Rydberg blockade on an elongated square gyrobicupola, at detuning Δ = 3

Among 24 atoms, the blockaded pairs are the path 1–2–…–8, the path 9–10–…–16, 1–8, 1–9, 1–17, 2–10, 2–17, 3–11, 3–18, 4–12, 4–18, 5–13, 5–19, 6–14, 6–19, 7–15, 7–20, 8–16, 8–20, 9–16, 9–24, 10–21, 11–21, 12–22, 13–22, 14–23, 15–23, 16–24, 17–18, 17–20, 18–19, 19–20, 21–22, 21–24, 22–23, 23–24. No such pair may be doubly excited. In units of half the Rabi frequency, H = −Σ σˣᵢ − Δk on the allowed configurations, where k counts excited atoms and Δ = 3. Bound the lowest energy E₀.

Bounds, including those on Hψ/ψ, ⟨k⟩ and the cliques' levels, are rounded outwards (lower ones down, upper ones up). Widths come from the printed bounds.

Keeping the blockade only inside the cliques {1,2,17}, {3,4,18}, {5,6,19}, {7,8,20}, {9,16,24}, {10,11,21}, {12,13,22}, {14,15,23} enlarges the space, which can only lower the energy. Each clique is then a superatom whose drive grows as √size, with lowest level −(3 + √(9 + 4×3))/2 > −3.792, so E₀ ≥ −8×3.792 = −30.336.

Off-diagonal elements are ≤ 0, so E₀ ≥ min Hψ/ψ for any ψ > 0 (Barta). The N(k) configurations with k excitations leave at most F(k) atoms free to be excited. Take ψ = 1.26ᵏ. Then Hψ/ψ (last column) is lowest for an excited set that leaves the most free:
k | N | such a set | its free atoms | F | −k/1.26 − 3k − 1.26F ≥
0 | 1 | {} | {1…24} | 24 | −30.24
1 | 24 | {1} | {3…7,10…16,18…24} | 19 | −27.74
2 | 228 | {1,10} | {3…7,12…16,18,19,20,22,23,24} | 16 | −27.75
3 | 1104 | {1,3,10} | {5,6,7,12…16,19,20,22,23,24} | 13 | −27.77
4 | 2940 | {1,3,10,12} | {5,6,7,14,15,16,19,20,23,24} | 10 | −27.78
5 | 4368 | {1,6,15,20,24} | {3,4,10,11,12,13,18,22} | 8 | −29.05
6 | 3536 | {1,6,10,15,20,24} | {3,4,12,13,18,22} | 6 | −30.33
7 | 1440 | {1,3,6,10,15,20,24} | {12,13,22} | 3 | −30.34
8 | 230 | {1,3,5,7,10,12,14,16} | {} | 0 | −30.35
So this ψ gives E₀ ≥ −30.35. From above, ψ = 2.2ᵏ weights the rows by N×4.84ᵏ, mostly k = 5 (5.3%), k = 6 (20.9%), k = 7 (41.2%) and k = 8 (31.8%). The unrounded weights give ⟨k⟩ ≥ 6.978, so E₀ ≤ −(3 + 2/2.2)⟨k⟩ ≤ −27.27.

Now let ψ be any function of k. Barta gives E₀ ≥ −30.13 if every ratio r(k) = ψ(k+1)/ψ(k) has F(k)r(k) ≤ 30.13 − 3k − k/r(k−1). Rounding each down:
  r(0) = 30.13/24 → 1.255
  r(1) = (30.13 − 3 − 1/1.255)/19 → 1.385
  r(2) = (30.13 − 6 − 2/1.385)/16 → 1.417
  r(3) = (30.13 − 9 − 3/1.417)/13 → 1.462
  r(4) = (30.13 − 12 − 4/1.462)/10 → 1.539
  r(5) = (30.13 − 15 − 5/1.539)/8 → 1.485
  r(6) = (30.13 − 18 − 6/1.485)/6 → 1.348
  r(7) = (30.13 − 21 − 7/1.348)/3 → 1.312
and finally 30.13 − 24 − 8/1.312 ≈ 0.032 ≥ 0. This is a tridiagonal eigenproblem with squared off-diagonals (k+1)F(k) = 24, 38, 48, 52, 50, 48, 42, 24. Rayleigh's upper bound replaces F(k) by its mean (k+1)N(k+1)/N(k), giving 24, 2²×228/24 ≈ 38.0, 3²×1104/228 ≈ 43.6, 4²×2940/1104 ≈ 42.6, 5²×4368/2940 ≈ 37.1, 6²×3536/4368 ≈ 29.1, 7²×1440/3536 ≈ 20.0, 8²×230/1440 ≈ 10.2.

Barta's and Rayleigh's bounds, each optimized separately, with parameters counted after symmetry and widths relative to the 3.8361 that driving provably gains below −24:
  ψ(k), from the two tridiagonal eigenvalues (8 parameters, 0.6 s): [−30.1209, −27.3084], 73%
  a factor per excited atom (2 parameters): [−30.3304, −27.2800], 80%
  × a function of k (9 parameters, 0.1 s): [−30.1209, −27.3098], 73%
  × a factor per free atom (11 parameters, 0.2 s): [−28.6068, −27.7220], 23%
  × second-neighbour pair factors (17 parameters, 0.1 s): [−28.4162, −27.7311], 18%
  eigenvector (all 13,871 configurations): [−27.8362, −27.8361]

Elsewhere ψ(k) gives [−4.90, −4.82] at Δ = −4, [−12.98, −11.59] at Δ = 0, [−23.60, −20.73] at Δ = 2 and [−161.20, −160.51] at Δ = 20. For large Δ the ends approach −8Δ − 24/Δ and −8Δ − 10.2/Δ.